Ground-state bootstrap of a ring of quartic oscillators

On the whole of ℝ⁴, with ħ = 1, H = ½(p_x² + p_y² + p_z² + p_w²) + V and
  V = 0.5(x² + y² + z² + w²) + 0.1(x⁴ + y⁴ + z⁴ + w⁴) + 0.25(xw + xy + yz + zw).
Bound the ground energy E₀ on both sides.

Bounds, including derived ones, are rounded outwards (lower ones down, upper ones up). Widths, growth factors and percentages come from the printed numbers, and keep two significant digits.

Expanded, V = 0.1x⁴ + 0.1y⁴ + 0.1z⁴ + 0.1w⁴ + 0.5x² + 0.25xy + 0.25xw + 0.5y² + 0.25yz + 0.5z² + 0.25zw + 0.5w². The ground state is invariant under (x, y, z, w) → (−x, −y, −z, −w), (y, w) → (w, y), (x, z) → (z, x) and (x, y, z, w) → (y, x, w, z). The partial derivatives of V are
  V_x = 0.4x³ + x + 0.25y + 0.25w
  V_y = 0.4y³ + 0.25x + y + 0.25z
  V_z = 0.4z³ + 0.25y + z + 0.25w
  V_w = 0.4w³ + 0.25x + 0.25z + w
Stationarity, ⟨[H, O]⟩ = 0, gives
  O = xp_x: ⟨p_x²⟩ = 0.4⟨x⁴⟩ + ⟨x²⟩ + 0.25⟨xy⟩ + 0.25⟨xw⟩
So E₀ = ⟨ε⟩, with ε = 0.3x⁴ + 0.3y⁴ + 0.3z⁴ + 0.3w⁴ + x² + 0.5xy + 0.5xw + y² + 0.5yz + z² + 0.5zw + w².

Every state has ⟨O†O⟩ ≥ 0, and the ground state also has ⟨O†[H, O]⟩ ≥ 0, as O cannot lower its energy. For O = ∂_x + W, with a polynomial W, these are ⟨P⟩ ≥ 0 and ⟨N⟩ ≥ 0, where
  P = xV_x + W² − W_x, N = ½V_xx − 2WV_x + 0.5|∇W|², and likewise in the other variables.

From below:
  O = ∂_x + 1.1x + 0.12y − 0.01z + 0.12w: P₁ = 0.4x⁴ + 2.21x² + 0.514xy − 0.022xz + 0.514xw + 0.0144y² − 0.0024yz + 0.0288yw + 0.0001z² − 0.0024zw + 0.0144w² − 1.1
  O = ∂_y + 0.12x + 1.1y + 0.12z − 0.01w: P₂ = 0.4y⁴ + 0.0144x² + 0.514xy + 0.0288xz − 0.0024xw + 2.21y² + 0.514yz − 0.022yw + 0.0144z² − 0.0024zw + 0.0001w² − 1.1
  O = ∂_z − 0.01x + 0.12y + 1.1z + 0.12w: P₃ = 0.4z⁴ + 0.0001x² − 0.0024xy − 0.022xz − 0.0024xw + 0.0144y² + 0.514yz + 0.0288yw + 2.21z² + 0.514zw + 0.0144w² − 1.1
  O = ∂_w + 0.12x − 0.01y + 0.12z + 1.1w: P₄ = 0.4w⁴ + 0.0144x² − 0.0024xy + 0.0288xz + 0.514xw + 0.0001y² − 0.0024yz − 0.022yw + 0.0144z² + 0.514zw + 2.21w² − 1.1
  ε − 0.5P₁ − 0.5P₂ − 0.5P₃ − 0.5P₄ = 0.1x⁴ + 0.1y⁴ + 0.1z⁴ + 0.1w⁴ − 0.11945x² − 0.0116xy − 0.0068xz − 0.0116xw − 0.11945y² − 0.0116yz − 0.0068yw − 0.11945z² − 0.0116zw − 0.11945w² + 2.2
This is 2.014 plus a sum of squares, whose exact Gram matrix has size 11.
Hence E₀ ≥ 2.014.

From above:
  O = ∂_x + 1.3x − 0.03y + 0.01z − 0.03w: N₅ = −1.04x⁴ + 0.024x³y − 0.008x³z + 0.024x³w − 2x² − 0.59xy − 0.02xz − 0.59xw + 0.015y² − 0.005yz + 0.03yw − 0.005zw + 0.015w² + 1.34595
  O = ∂_y − 0.03x + 1.3y − 0.03z + 0.01w: N₆ = 0.024xy³ − 1.04y⁴ + 0.024y³z − 0.008y³w + 0.015x² − 0.59xy + 0.03xz − 0.005xw − 2y² − 0.59yz − 0.02yw + 0.015z² − 0.005zw + 1.34595
  O = ∂_z + 0.01x − 0.03y + 1.3z − 0.03w: N₇ = −0.008xz³ + 0.024yz³ − 1.04z⁴ + 0.024z³w − 0.005xy − 0.02xz − 0.005xw + 0.015y² − 0.59yz + 0.03yw − 2z² − 0.59zw + 0.015w² + 1.34595
  O = ∂_w − 0.03x + 0.01y − 0.03z + 1.3w: N₈ = 0.024xw³ − 0.008yw³ + 0.024zw³ − 1.04w⁴ + 0.015x² − 0.005xy + 0.03xz − 0.59xw − 0.005yz − 0.02yw + 0.015z² − 0.59zw − 2w² + 1.34595
  −ε − 0.43N₅ − 0.43N₆ − 0.43N₇ − 0.43N₈ = 0.1472x⁴ − 0.01032x³y + 0.00344x³z − 0.01032x³w − 0.01032xy³ + 0.00344xz³ − 0.01032xw³ + 0.1472y⁴ − 0.01032y³z + 0.00344y³w − 0.01032yz³ + 0.00344yw³ + 0.1472z⁴ − 0.01032z³w − 0.01032zw³ + 0.1472w⁴ − 0.1529x² + 0.0117xy − 0.0086xz + 0.0117xw − 0.1529y² + 0.0117yz − 0.0086yw − 0.1529z² + 0.0117zw − 0.1529w² − 2.315034
This is −2.49 plus a sum of squares, whose exact Gram matrix has size 11.
Hence E₀ ≤ 2.49.

Give weight 1 to x, y, z and w and weight 2 to each momentum. Both conditions, for all O up to a total weight, and stationarity, for products of two such O, form a semidefinite program in the moments. Its least and greatest ⟨H⟩ bound E₀, and its duals are checked exactly. The width between the bounds is relative to the zero-point energy, E₀ − min V ≈ 2.22.

constraints | free moments | lower | upper | width | seconds
⟨V⟩ with position moments only | 11 | −0.0001 | none | — | 0.04
weight 2, without ⟨O†[H, O]⟩ ≥ 0 | 11 | 2.06 | none | — | 0.06
weight 2 (19 operators) | 11 | 2.06 | 2.45 | 0.18 | 0.1
weight 3 (55 operators) | 32 | 2.21803 | 2.2259 | 0.0035 | 0.6
weight 4 (140 operators) | 77 | 2.21842149 | 2.218459 | 1.7×10⁻⁵ | 2
weight 5 (316 operators) | 174 | 2.21842236 | 2.21842238 | 9.0×10⁻⁹ | 26

Trial states give E₀ ≤ 2.237 (Hartree product) and E₀ ≤ 2.21842237 (15 oscillator states a variable). The bootstrap's upper bound passes the first at weight 3.

With constraints left out at weight 3, each bound's distance from the opposite end of the best interval, [2.21842236, 2.21842237], grows by the factor in brackets:

restriction | lower | upper
momenta appear in no product | 2.2164 (×5.2) | 2.41 (×26)
no O above weight 2 mixes variables | 2.21777 (×1.7) | 2.2269 (×1.1)
no O above weight 2 mixes three variables | 2.21803 (×1.0) | 2.2259 (×1.0)
⟨O†O⟩ only without momenta | 1.34 (×2200) | 2.42 (×27)
⟨O†[H, O]⟩ ≥ 0 only to weight 2, stationarity kept | 2.06 (×400) | 2.45 (×31)

The same constraints bound other means. The further columns are uncertified.

mean of | certified at weight 3 | a loose optimum at weight 2, without ⟨O†[H, O]⟩ ≥ 0 | Hartree product state
x² | [0.4173, 0.4216] | 0.48 | 0.41
xy | [−0.0386, −0.0361] | −0.054 | 0 within 10⁻⁴
yw | [0.0081, 0.0111] | 0.017 | 0 within 10⁻⁴
x⁴ | [0.506, 0.523] | 0.23 | 0.49
p_x² | [0.6051, 0.6084] | 0.54 | 0.61

The covariance of x and y is in [−0.0386, −0.0361], so they are anticorrelated. O = x − y + z − w − 0.03x³ + 0.01x²y + 0.01x²w − 0.01xy² − 0.01xw² + 0.03y³ − 0.01y²z + 0.01yz² − 0.03z³ + 0.01z²w − 0.01zw² + 0.03w³ has zero mean, ⟨O[H, O]⟩ ≤ 1.8216 and ⟨O²⟩ ≥ 1.8134, so E₁ − E₀ ≤ 1.005 (diagonalization gives 0.987). A Gaussian with variances 0.41, 0.41, 0.41 and 0.41 gives E₀ ≤ 2.2413, above the best upper bound by 1.0% of the zero-point energy.